The minimal polynomial of the Majorana–Hubbard model on a tree of six sites

The γᵢ are Hermitian, with γᵢγⱼ + γⱼγᵢ = 2δᵢⱼ, and act on 8 states, of both fermion parities. A string is a Hermitian product such as iγ₁γ₂, and squares to 1. Without writing a matrix, find the lowest eigenvalue E₀ of
  (a) H = 3iγ₁γ₂ + 3iγ₂γ₃ + iγ₃γ₄ + iγ₄γ₅ + iγ₄γ₆ − γ₁γ₂γ₃γ₄ − 2γ₂γ₃γ₄γ₅ − 2γ₂γ₃γ₄γ₆
  (b) H = iγ₁γ₂ + iγ₂γ₃ + iγ₃γ₄ + iγ₄γ₅ + iγ₄γ₆ − γ₁γ₂γ₃γ₄ − γ₂γ₃γ₄γ₅ − γ₂γ₃γ₄γ₆

Bounds are rounded outwards (lower ones down, upper ones up). Percentages come from the rounded numbers as printed, and are rounded up.

(a) In H², only commuting pairs leave cross terms:
  2(3iγ₁γ₂)(iγ₃γ₄) = −6γ₁γ₂γ₃γ₄
  2(3iγ₁γ₂)(iγ₄γ₅) = −6γ₁γ₂γ₄γ₅
  2(3iγ₁γ₂)(iγ₄γ₆) = −6γ₁γ₂γ₄γ₆
  2(3iγ₁γ₂)(−γ₁γ₂γ₃γ₄) = 6iγ₃γ₄
  2(3iγ₂γ₃)(iγ₄γ₅) = −6γ₂γ₃γ₄γ₅
  2(3iγ₂γ₃)(iγ₄γ₆) = −6γ₂γ₃γ₄γ₆
  2(3iγ₂γ₃)(−γ₁γ₂γ₃γ₄) = 6iγ₁γ₄
  2(3iγ₂γ₃)(−2γ₂γ₃γ₄γ₅) = 12iγ₄γ₅
  2(3iγ₂γ₃)(−2γ₂γ₃γ₄γ₆) = 12iγ₄γ₆
  2(iγ₃γ₄)(−γ₁γ₂γ₃γ₄) = 2iγ₁γ₂
  2(iγ₃γ₄)(−2γ₂γ₃γ₄γ₅) = 4iγ₂γ₅
  2(iγ₃γ₄)(−2γ₂γ₃γ₄γ₆) = 4iγ₂γ₆
  2(iγ₄γ₅)(−2γ₂γ₃γ₄γ₅) = 4iγ₂γ₃
  2(iγ₄γ₆)(−2γ₂γ₃γ₄γ₆) = 4iγ₂γ₃
Multiplying on,
  H² = 30 − 6γ₁γ₂γ₃γ₄ − 6γ₁γ₂γ₄γ₅ − 6γ₁γ₂γ₄γ₆ + 6iγ₃γ₄ − 6γ₂γ₃γ₄γ₅ − 6γ₂γ₃γ₄γ₆ + 6iγ₁γ₄ + 12iγ₄γ₅ + 12iγ₄γ₆ + 2iγ₁γ₂ + 4iγ₂γ₅ + 4iγ₂γ₆ + 8iγ₂γ₃
  H³ = 90 + 114iγ₁γ₂ + 156iγ₂γ₃ + 66iγ₃γ₄ + 82iγ₄γ₅ + 82iγ₄γ₆ − 68γ₁γ₂γ₃γ₄ − 108γ₂γ₃γ₄γ₅ − 108γ₂γ₃γ₄γ₆ + 26iγ₁γ₄ + 18iγ₂γ₅ + 18iγ₂γ₆ − 38γ₁γ₂γ₄γ₅ − 38γ₁γ₂γ₄γ₆
  H⁴ = 1540 − 480γ₁γ₂γ₃γ₄ − 360γ₁γ₂γ₄γ₅ − 360γ₁γ₂γ₄γ₆ + 480iγ₃γ₄ − 600γ₂γ₃γ₄γ₅ − 600γ₂γ₃γ₄γ₆ + 360iγ₁γ₄ + 840iγ₄γ₅ + 840iγ₄γ₆ + 480iγ₁γ₂ + 240iγ₂γ₅ + 240iγ₂γ₆ + 840iγ₂γ₃

Try H⁴ = a + bH + cH² + dH³. Four of the coefficients require
  γ₁γ₂γ₄γ₅: −6c − 38d = −360
  iγ₁γ₄: 6c + 26d = 360
  constant: a + 30c + 90d = 1540
  iγ₁γ₂: 3b + 2c + 114d = 480
The only solution is a = −260, b = 120, c = 60, d = 0, and it fits every string. No lower degree works, so the eigenvalues are exactly the roots of x⁴ − 60x² − 120x + 260. At x = −5.31 − u, it is u⁴ + 21.24u³ + 109.1766u² + 81.68…u + 0.454…, which has no zero for u ≥ 0, and at x = −5.3 it has the other sign, −0.3519. So the lowest root lies between −5.31 and −5.3.

For comparison, start from the uniform mixture with iγ₂γ₃ = −1, iγ₄γ₆ = 1. With c = cos θ and s = sin θ, U = exp(iθG/2) has U†PU = cP + i·sPG if P anticommutes with G. Apply U in turn for
  G = iγ₁γ₃, c₁ = 15/17, s₁ = 8/17
  G = iγ₅γ₆, c₂ = 21/29, s₂ = −20/29
  G = iγ₂γ₄, c₃ = 24/25, s₃ = −7/25
Only products of the fixed strings have nonzero means in the starting state, so ⟨iγ₁γ₂⟩ = −s₁c₃ = −192/425, ⟨iγ₂γ₃⟩ = −c₁c₃ = −72/85, ⟨iγ₃γ₄⟩ = c₁s₃ = −21/85, ⟨iγ₄γ₅⟩ = −s₂c₃ = 96/145, ⟨iγ₄γ₆⟩ = c₂c₃ = 504/725, ⟨γ₁γ₂γ₃γ₄⟩ = 0, ⟨γ₂γ₃γ₄γ₅⟩ = −c₁s₂ = 300/493, ⟨γ₂γ₃γ₄γ₆⟩ = c₁c₂ = 315/493. This gives ⟨H⟩ = 3·(−192/425) + 3·(−72/85) − 21/85 + 96/145 + 504/725 − 2·(300/493) − 2·(315/493) ≤ −5.2812. So −5.31 ≤ E₀ ≤ −5.3, and that state misses at most 0.55% of E₀.

(b) The cross terms are
  2(iγ₁γ₂)(iγ₃γ₄) = −2γ₁γ₂γ₃γ₄
  2(iγ₁γ₂)(iγ₄γ₅) = −2γ₁γ₂γ₄γ₅
  2(iγ₁γ₂)(iγ₄γ₆) = −2γ₁γ₂γ₄γ₆
  2(iγ₁γ₂)(−γ₁γ₂γ₃γ₄) = 2iγ₃γ₄
  2(iγ₂γ₃)(iγ₄γ₅) = −2γ₂γ₃γ₄γ₅
  2(iγ₂γ₃)(iγ₄γ₆) = −2γ₂γ₃γ₄γ₆
  2(iγ₂γ₃)(−γ₁γ₂γ₃γ₄) = 2iγ₁γ₄
  2(iγ₂γ₃)(−γ₂γ₃γ₄γ₅) = 2iγ₄γ₅
  2(iγ₂γ₃)(−γ₂γ₃γ₄γ₆) = 2iγ₄γ₆
  2(iγ₃γ₄)(−γ₁γ₂γ₃γ₄) = 2iγ₁γ₂
  2(iγ₃γ₄)(−γ₂γ₃γ₄γ₅) = 2iγ₂γ₅
  2(iγ₃γ₄)(−γ₂γ₃γ₄γ₆) = 2iγ₂γ₆
  2(iγ₄γ₅)(−γ₂γ₃γ₄γ₅) = 2iγ₂γ₃
  2(iγ₄γ₆)(−γ₂γ₃γ₄γ₆) = 2iγ₂γ₃
Multiplying on,
  H² = 8 − 2γ₁γ₂γ₃γ₄ − 2γ₁γ₂γ₄γ₅ − 2γ₁γ₂γ₄γ₆ + 2iγ₃γ₄ − 2γ₂γ₃γ₄γ₅ − 2γ₂γ₃γ₄γ₆ + 2iγ₁γ₄ + 2iγ₄γ₅ + 2iγ₄γ₆ + 2iγ₁γ₂ + 2iγ₂γ₅ + 2iγ₂γ₆ + 4iγ₂γ₃
  H³ = 18 + 16iγ₁γ₂ + 18iγ₂γ₃ + 16iγ₃γ₄ + 16iγ₄γ₅ + 16iγ₄γ₆ − 14γ₁γ₂γ₃γ₄ − 16γ₂γ₃γ₄γ₅ − 16γ₂γ₃γ₄γ₆ + 6iγ₁γ₄ + 4iγ₂γ₅ + 4iγ₂γ₆ − 4γ₁γ₂γ₄γ₅ − 4γ₁γ₂γ₄γ₆
  H⁴ = 128 − 56γ₁γ₂γ₃γ₄ − 32γ₁γ₂γ₄γ₅ − 32γ₁γ₂γ₄γ₆ + 56iγ₃γ₄ − 56γ₂γ₃γ₄γ₅ − 56γ₂γ₃γ₄γ₆ + 32iγ₁γ₄ + 56iγ₄γ₅ + 56iγ₄γ₆ + 56iγ₁γ₂ + 32iγ₂γ₅ + 32iγ₂γ₆ + 88iγ₂γ₃

Try H⁴ = a + bH + cH² + dH³. Four of the coefficients require
  γ₁γ₂γ₄γ₅: −2c − 4d = −32
  iγ₁γ₄: 2c + 6d = 32
  constant: a + 8c + 18d = 128
  iγ₁γ₂: b + 2c + 16d = 56
The only solution is a = 0, b = 24, c = 16, d = 0, which fits every string and gives x⁴ − 16x² − 24x = x(x + 2)(x² − 2x − 12). The lowest root is 1 − √13 ≈ −2.6056.

Dividing out that root leaves q(x) = x³ + (1 − √13)x² + (−2 − 2√13)x, with q(E₀) = 104 − 32√13, and the projector on the lowest level is
  q(H)/q(E₀) = (1/4)[1 − (2i√13/13)γ₁γ₂ + (2i/3 − i√13/39)γ₂γ₃ − (2i√13/13)γ₃γ₄ − (2i√13/13)γ₄γ₅ − (2i√13/13)γ₄γ₆ + (−1/3 + 2√13/39)γ₁γ₂γ₃γ₄ + (2√13/13)γ₂γ₃γ₄γ₅ + (2√13/13)γ₂γ₃γ₄γ₆ + (−1/3 − √13/39)γ₁γ₂γ₄γ₅ + (−1/3 − √13/39)γ₁γ₂γ₄γ₆ − (i√13/13)γ₁γ₄ + (i/3 + i√13/39)γ₂γ₅ + (i/3 + i√13/39)γ₂γ₆].
Its trace is 8·(1/4) = 2, the number of ground states, and each coefficient in the bracket is that string's mean over them. As a check, ⟨H⟩ = −2√13/13 + 2/3 − √13/39 − 2√13/13 − 2√13/13 − 2√13/13 + 1/3 − 2√13/39 − 2√13/13 − 2√13/13 = 1 − √13.